The Neumann gap of a polyomino of 25 squares

· · · · A · · · ·
· · B · C · D E F
· · G · H I J · ·
· K L M N · · · ·
· O P · · · · · ·
· · Q · · · · · ·
· R S · · · · · ·
T U V · · · · · ·
W · X Y · · · · ·

With ∂ψ/∂n = 0 on the boundary of these 25 unit squares, the continuum −∇² has λ₁ = 0. Bound λ₂. Where is its eigenfunction steepest?

Bounds are rounded outwards (lower ones down, upper ones up). Widths come from the printed bounds.

Let m be the mean of ψ on a square. Over adjacent pairs, Σ(m − m′)² ≤ ∫|∇ψ|², and the variance within the squares is at most ∫|∇ψ|²/π². Adding the variances between and within them gives 1/λ₂ ≤ 1/a + 1/π², where a is the gap of the squares' graph Laplacian.

Dropping OP and UV leaves a tree. Join every pair of squares by its path. By Cauchy–Schwarz, 25/a is at most the largest total length of the paths through one link.

link | smaller side | sizes | each side's summed distances to it | total length
LM | ACDEFHIJMN | 10, 15 | 35, 49 | 10×15 + 15×35 + 10×49 = 1165
LP | PQRSTUVWXY | 10, 15 | 33, 51 | 10×15 + 15×33 + 10×51 = 1155
MN | ACDEFHIJN | 9, 16 | 26, 64 | 9×16 + 16×26 + 9×64 = 1136
PQ | QRSTUVWXY | 9, 16 | 24, 66 | 9×16 + 16×24 + 9×66 = 1122
HN | ACDEFHIJ | 8, 17 | 18, 80 | 8×17 + 17×18 + 8×80 = 1082
QS | RSTUVWXY | 8, 17 | 16, 82 | 8×17 + 17×16 + 8×82 = 1064
HI | DEFIJ | 5, 20 | 10, 100 | 5×20 + 20×10 + 5×100 = 800
IJ | DEFJ | 4, 21 | 6, 120 | 4×21 + 21×6 + 4×120 = 690
RS | RTUW | 4, 21 | 6, 105 | 4×21 + 21×6 + 4×105 = 630
DJ | DEF | 3, 22 | 3, 141 | 3×22 + 22×3 + 3×141 = 555
RU | TUW | 3, 22 | 3, 126 | 3×22 + 22×3 + 3×126 = 510
SV | VXY | 3, 22 | 3, 109 | 3×22 + 22×3 + 3×109 = 459
DE | EF | 2, 23 | 1, 163 | 2×23 + 23×1 + 2×163 = 395
TU | TW | 2, 23 | 1, 148 | 2×23 + 23×1 + 2×148 = 365
VX | XY | 2, 23 | 1, 131 | 2×23 + 23×1 + 2×131 = 331
CH | AC | 2, 23 | 1, 112 | 2×23 + 23×1 + 2×112 = 293
GL | BG | 2, 23 | 1, 91 | 2×23 + 23×1 + 2×91 = 251
KL | KO | 2, 23 | 1, 91 | 2×23 + 23×1 + 2×91 = 251
EF | F | 1, 24 | 0, 186 | 24 + 186 = 210
TW | W | 1, 24 | 0, 171 | 24 + 171 = 195
XY | Y | 1, 24 | 0, 154 | 24 + 154 = 178
AC | A | 1, 24 | 0, 135 | 24 + 135 = 159
BG | B | 1, 24 | 0, 114 | 24 + 114 = 138
KO | O | 1, 24 | 0, 114 | 24 + 114 = 138

So a ≥ 5/233 and λ₂ ≥ 0.0214. The full Laplacian has the diagonal (1, 1, 2, 2, 2, 1, 2, 3, 2, 2, 2, 4, 2, 2, 2, 3, 2, 2, 3, 2, 3, 3, 1, 2, 1). With 0.0319 taken off it, the pivots are 0.968, 0.968, 0.935, 1.97, 1.46, 0.283, 0.935, 1.90, 1.44, 0.162, 1.97, 2.39, 1.55, −0.222, 1.41, 1.90, 1.44, 1.97, 1.77, 1.97, 1.81, 1.48, 0.229, 1.03, 0.00034. Only N's is negative, so a > 0.0319 and λ₂ ≥ 0.0317. From above, try a bilinear ψ with these corner values:

  ·   ·   ·   ·  16  16   ·   ·   ·   ·
  ·   ·   1   1  16  16  21  21  22  23
  ·   ·   1   1  14  15  19  21  23  23
  ·  −2   0   2   9  13  18  19   ·   ·
  ·  −3  −2   1   8  10   ·   ·   ·   ·
  ·  −3  −5  −7   ·   ·   ·   ·   ·   ·
  · −17 −14 −12   ·   ·   ·   ·   ·   ·
−19 −18 −17 −16   ·   ·   ·   ·   ·   ·
−19 −19 −18 −19 −20   ·   ·   ·   ·   ·
−19 −19 −19 −19 −19   ·   ·   ·   ·   ·

Summed from A to Y, ∫|∇ψ|² = (0 + 0 + 16 + 16 + 16 + 4 + 10 + 120 + 136 + 28 + 28 + 52 + 300 + 82 + 24 + 208 + 310 + 52 + 88 + 4 + 12 + 28 + 0 + 4 + 4)/6 = 257, ∫ψ² = (9216 + 36 + 8380 + 15136 + 17038 + 18634 + 40 + 5910 + 9574 + 13354 + 124 + 28 + 1050 + 3640 + 390 + 478 + 3400 + 9826 + 7876 + 12658 + 11670 + 11038 + 12996 + 12658 + 13342)/36 = 16541/3 and ∫ψ = 3/2. Without its mean, ψ gives λ₂ ≤ 0.0467. On triangles of diameter h, Crouzeix–Raviart elements with Liu's correction, and conforming linear ones, give these lower and upper bounds:

h | edges | lower | upper | width/upper | time
1 | 174 | 0.0357 | 0.0465 | 23% | 20 ms
1/2 | 648 | 0.0384 | 0.0428 | 10% | 40 ms
1/4 | 2496 | 0.0396 | 0.0414 | 4.3% | 70 ms
1/8 | 9792 | 0.04009 | 0.04078 | 1.7% | 0.3 s (also bounding λ₃ to λ₆)

As the last mesh also gives λ₃ ≥ 0.129, the level is simple. An accurate trial state spends these percentages of its kinetic energy in each square, uncertified:

 ·  ·  ·  · <1  ·  ·  ·  ·
 ·  · <1  ·  1  ·  2  1 <1
 ·  ·  1  ·  8  7  2  ·  ·
 ·  1  7 19  9  ·  ·  ·  ·
 ·  2 12  ·  ·  ·  ·  ·  ·
 ·  · 16  ·  ·  ·  ·  ·  ·
 ·  2  7  ·  ·  ·  ·  ·  ·
<1  1  2  ·  ·  ·  ·  ·  ·
<1  · <1 <1  ·  ·  ·  ·  ·

M, P and Q take 47% of it, on 12% of the area.